Ground-state phase diagram of the hard-core lattice gas on the triangular lattice

The infinite triangular lattice consists of the integer points (x, y), with metric R² = x² + xy + y². Each site has an occupation n = 0 or 1, and H = Σ V nᵢnⱼ − Σ μ nᵢ, counting each pair once, with couplings labelled by symmetry class. No two particles may form a pair of class 1, 2, 3, 4, 5 or 6.

class | R² | example | pairs per site
1 | 1 | (0,0) to (1,0) | 3
2 | 3 | (0,0) to (1,1) | 3
3 | 4 | (0,0) to (2,0) | 3
4 | 7 | (0,0) to (2,1) | 6
5 | 9 | (0,0) to (3,0) | 3
6 | 12 | (0,0) to (2,2) | 3
7 | 13 | (0,0) to (3,1) | 6
9 | 19 | (0,0) to (3,2) | 6
10 | 21 | (−3,0) to (1,1) | 6

Bound the ground-state energy per site, E₀, for all real V₇, V₉, V₁₀ and μ.

With spatial averages θ = ⟨n⟩ and P = ⟨nᵢnⱼ⟩, the energy per site is E = −μθ + 6V₇P₇ + 6V₉P₉ + 6V₁₀P₁₀. An inequality that holds in every state of a small cluster can be averaged over all the cluster's symmetry images. That makes it a linear constraint on these moments in any configuration, periodic or not. Below, a, b, c, … are the values on a cluster's sites, in order, and brackets give the classes of their pairs.

On the 7-site cluster a (2,−1), b (1,0), c (2,0), d (−3,1), e (0,2), f (1,2), g (0,3), add these lines, whose means follow the arrows:
  d → θ
  −(bd + de) → −2P₇
  −(ad + dg) → −2P₉
  −(cd + df) → −2P₁₀
Over 14 allowed states the least sum is 0, so L₁ = θ − 2P₇ − 2P₉ − 2P₁₀ ≥ 0.
On the 20-site cluster a (1,−1), b (2,−1), c (3,−1), d (0,0), e (1,0), f (2,0), g (3,0), k (−3,1), l (−1,1), m (0,1), o (1,1), p (2,1), r (3,1), s (−1,2), t (0,2), u (1,2), v (2,2), w (−1,3), β (0,3), γ (1,3), add:
  3k − (a + b + c + d + e + f + g + l + m + o + p + r + s + t + u + v + w + β + γ) → −16θ
  av + aβ + bw + bγ + cs + cβ + dr + dγ + gl + gw + lv + rs − 3(ek + kt) → 6P₇
  −3(bk + kβ) → −6P₉
  −3(fk + ku) → −6P₁₀
  aγ + cw + lr − 3ko → 0, in a further class 8, with R² = 16
Over 51 allowed states the least sum is −1, so L₂ = 1 − 16θ + 6P₇ − 6P₉ − 6P₁₀ ≥ 0.
On a (2,−2), b (3,−2), c (0,−1), d (1,−1), e (2,−1), f (3,−1), g (−1,0), k (0,0), l (1,0), m (2,0), o (3,0), p (−1,1), r (0,1), s (1,1), t (2,1), u (3,1), v (−1,2), w (0,2), β (1,2), γ (2,2), ζ (−1,3), η (0,3), κ (1,3), add:
  6κ − (a + b + c + d + e + f + g + k + l + m + o + p + r + s + t + u + v + w + β + γ + ζ + η) → −16θ
  au + av + aβ + bp + bw + bγ + co + cβ + cζ + dγ + dη + eζ + fg + fv + fη + gt + gη + ku + op + oζ + pγ + uv − 6(eκ + kκ) → 10P₇
  aζ + aη + bη + cu + cγ + gγ − 6(bκ + gκ) → −6P₉
  bζ + gu − 6(aκ + cκ) → −10P₁₀
  aγ + bv + cη + fζ + go + pu − 6dκ → 0, in class 8
Over 71 allowed states the least sum is −1, so L₃ = 1 − 16θ + 10P₇ − 6P₉ − 10P₁₀ ≥ 0.
On a (2,−2), b (3,−2), c (0,−1), d (1,−1), e (2,−1), f (3,−1), g (4,−1), k (−1,0), l (0,0), m (1,0), o (2,0), p (3,0), r (4,0), s (−1,1), t (0,1), u (1,1), v (2,1), w (3,1), β (−1,2), γ (0,2), ζ (1,2), η (2,2), κ (−1,3), ξ (0,3), π (1,3), add:
  2(κ + π) − (c + d + e + f + g + l + m + o + p + s + t + u + v + w + β + γ + ζ + η + ξ) → −15θ
  cp + cζ + dη + dξ + fβ + fξ + gl + gγ + lw + ps + sη + wβ − 2(eκ + eπ + lπ + pκ) → 4P₇
  cw + cη + gs + gβ − 2(kπ + rκ) − 3(aκ + bπ) → −6P₉
  −2(cπ + gκ) − 3(aπ + bκ) → −10P₁₀
  cg + cξ + gξ + sw − 2(dπ + fκ) → 0, in class 8
Over 101 allowed states the least sum is −1, so L₄ = 1 − 15θ + 4P₇ − 6P₉ − 10P₁₀ ≥ 0.
On the sites of L₄, add:
  3(κ + π) − (a + b + c + d + e + f + g + l + m + o + p + s + t + u + v + w + β + γ + ζ + η + ξ) → −15θ
  aw + aβ + aζ + bs + bγ + bη + cp + cζ + dη + dξ + fβ + fξ + gl + gγ + lw + ps + sη + wβ − 3(eκ + eπ + lπ + pκ) → 6P₇
  aξ + bξ + cw + cη + gs + gβ − 3(aκ + bπ + kπ + rκ) → −6P₉
  −3(aπ + bκ + cπ + gκ) → −12P₁₀
  aη + bβ + cg + cξ + gξ + sw − 3(dπ + fκ) → 0, in class 8
Over 101 allowed states the least sum is −1, so L₅ = 1 − 15θ + 6P₇ − 6P₉ − 12P₁₀ ≥ 0.
On a (1,−2), b (2,−2), c (3,−2), d (0,−1), e (1,−1), f (2,−1), g (3,−1), k (4,−1), l (−1,0), m (0,0), o (1,0), p (2,0), r (3,0), s (−1,1), t (0,1), u (1,1), v (2,1), w (3,1), β (−2,2), γ (−1,2), ζ (0,2), η (1,2), κ (2,2), ξ (−1,3), π (0,3), ρ (1,3), add:
  6(a + ρ) − (k + β) − 2(b + d + e + f + g + m + o + p + r + s + t + u + v + γ + ζ + η + κ + π) → −26θ
  2(bγ + bη + dr + dη + eκ + eπ + gγ + gπ + rs + sκ) + fβ + km + kζ + vβ − 6(av + aζ + fρ + mρ) → 0, in class 7
  2(bπ + dκ) + gβ + ks + kγ + rβ − 6(aw + aξ + cρ + lρ) → −16P₉
  −(cβ + kl + kξ + wβ) − 2(cξ + lw) − 6(aκ + aπ + bρ + dρ) → −32P₁₀
  2(bβ + bκ + dk + dπ + kπ + βκ) − 6(aη + eρ) → 0, in class 8
Over 126 allowed states the least sum is −2, so L₆ = 1 − 13θ − 8P₉ − 16P₁₀ ≥ 0.

These, with the obvious P₇ ≥ 0, P₉ ≥ 0 and P₁₀ ≥ 0, enclose a polytope with 8 vertices. As E is linear, its least value at a vertex bounds E₀ from below.

vertex | k with Lₖ = 0 | θ | P₇ | P₉ | P₁₀ | E
I | 1 | 0 | 0 | 0 | 0 | 0
II | 1, 2, 4, 6 | 1/13 | 1/26 | 0 | 0 | (3V₇ − μ)/13
III | 2, 3, 4, 5 | 1/16 | 1/96 | 0 | 1/96 | (V₇ + V₁₀ − μ)/16
IV | 2, 3 | 1/16 | 0 | 0 | 0 | −μ/16
V | 1, 2, 3, 4, 5, 6 | 1/17 | 1/102 | 1/102 | 1/102 | (V₇ + V₉ + V₁₀ − μ)/17
VI | 1, 2, 3 | 1/19 | 0 | 1/38 | 0 | (3V₉ − μ)/19
VII | 1, 3, 5, 6 | 1/21 | 0 | 0 | 1/42 | (3V₁₀ − μ)/21
VIII | 4, 5, 6 | 5/81 | 1/81 | 0 | 1/81 | (6V₇ + 6V₁₀ − 5μ)/81

Periodic structures realize these:
I: the empty lattice.
II: particles only where 3x − y ≡ 0 mod 13 (13-site √13×√13 cell).
III: particles only where 3x − y ≡ 0 mod 16 (16-site cell).
IV: particles only at (0,0), with periods (4,0), (0,4) (16-site 4×4 cell).
V: particles only where 3x − y ≡ 0 mod 17 (17-site cell).
VI: particles only where 2x − 3y ≡ 0 mod 19 (19-site √19×√19 cell).
VII: particles only where 4x − y ≡ 0 mod 21 (21-site √21×√21 cell).

No structure was found for VIII, so the bounds do not meet everywhere. At μ = 258, V₇ = 10, V₉ = −19, V₁₀ = −38, for example, VIII and V give −18 ≤ E₀ ≤ −305/17, a gap of 0.33% of the range of the realized vertices' energies, −305/17 to 0. A realized vertex is a ground state wherever no adjacent vertex (in brackets) is lower, for example:
V: 38V₇ ≥ 13V₉ + 13V₁₀ + 4μ (II), V₇ + V₁₀ ≥ 16V₉ + μ (III), 32V₉ + 2μ ≥ 19V₇ + 19V₁₀ (VI), 30V₁₀ + 4μ ≥ 21V₇ + 21V₉ (VII), 21V₇ + 21V₁₀ ≥ 81V₉ + 4μ (VIII).
VI: μ ≥ 3V₉ (I), 19V₇ ≥ 13V₉ + 2μ (II), 16V₉ + μ ≤ 0 (IV), 19V₇ + 19V₁₀ ≥ 32V₉ + 2μ (V), 57V₁₀ + 2μ ≥ 63V₉ (VII).
VII: μ ≥ 3V₁₀ (I), 63V₇ ≥ 39V₁₀ + 8μ (II), 21V₇ ≥ 27V₁₀ + 5μ (III), 48V₁₀ + 5μ ≤ 0 (IV), 21V₇ + 21V₉ ≥ 30V₁₀ + 4μ (V), 63V₉ ≥ 57V₁₀ + 2μ (VI), 42V₇ ≥ 39V₁₀ + 8μ (VIII).

The last table starts from the box in which each moment has its own range, and admits the Lₖ by cluster size. It counts the region's vertices and those that a structure realizes. The searches whose results were kept took 0.8 s, with candidate clusters and inequalities already listed.

inequalities | vertices | realized | relative volume
none | 16 | 1 | 15100000
up to 7 sites | 5 | 1 | 78600
up to 20 sites | 5 | 4 | 1.05
up to 23 sites | 6 | 5 | 1.01
up to 25 sites | 8 | 7 | 1.002
up to 26 sites | 8 | 7 | 1.000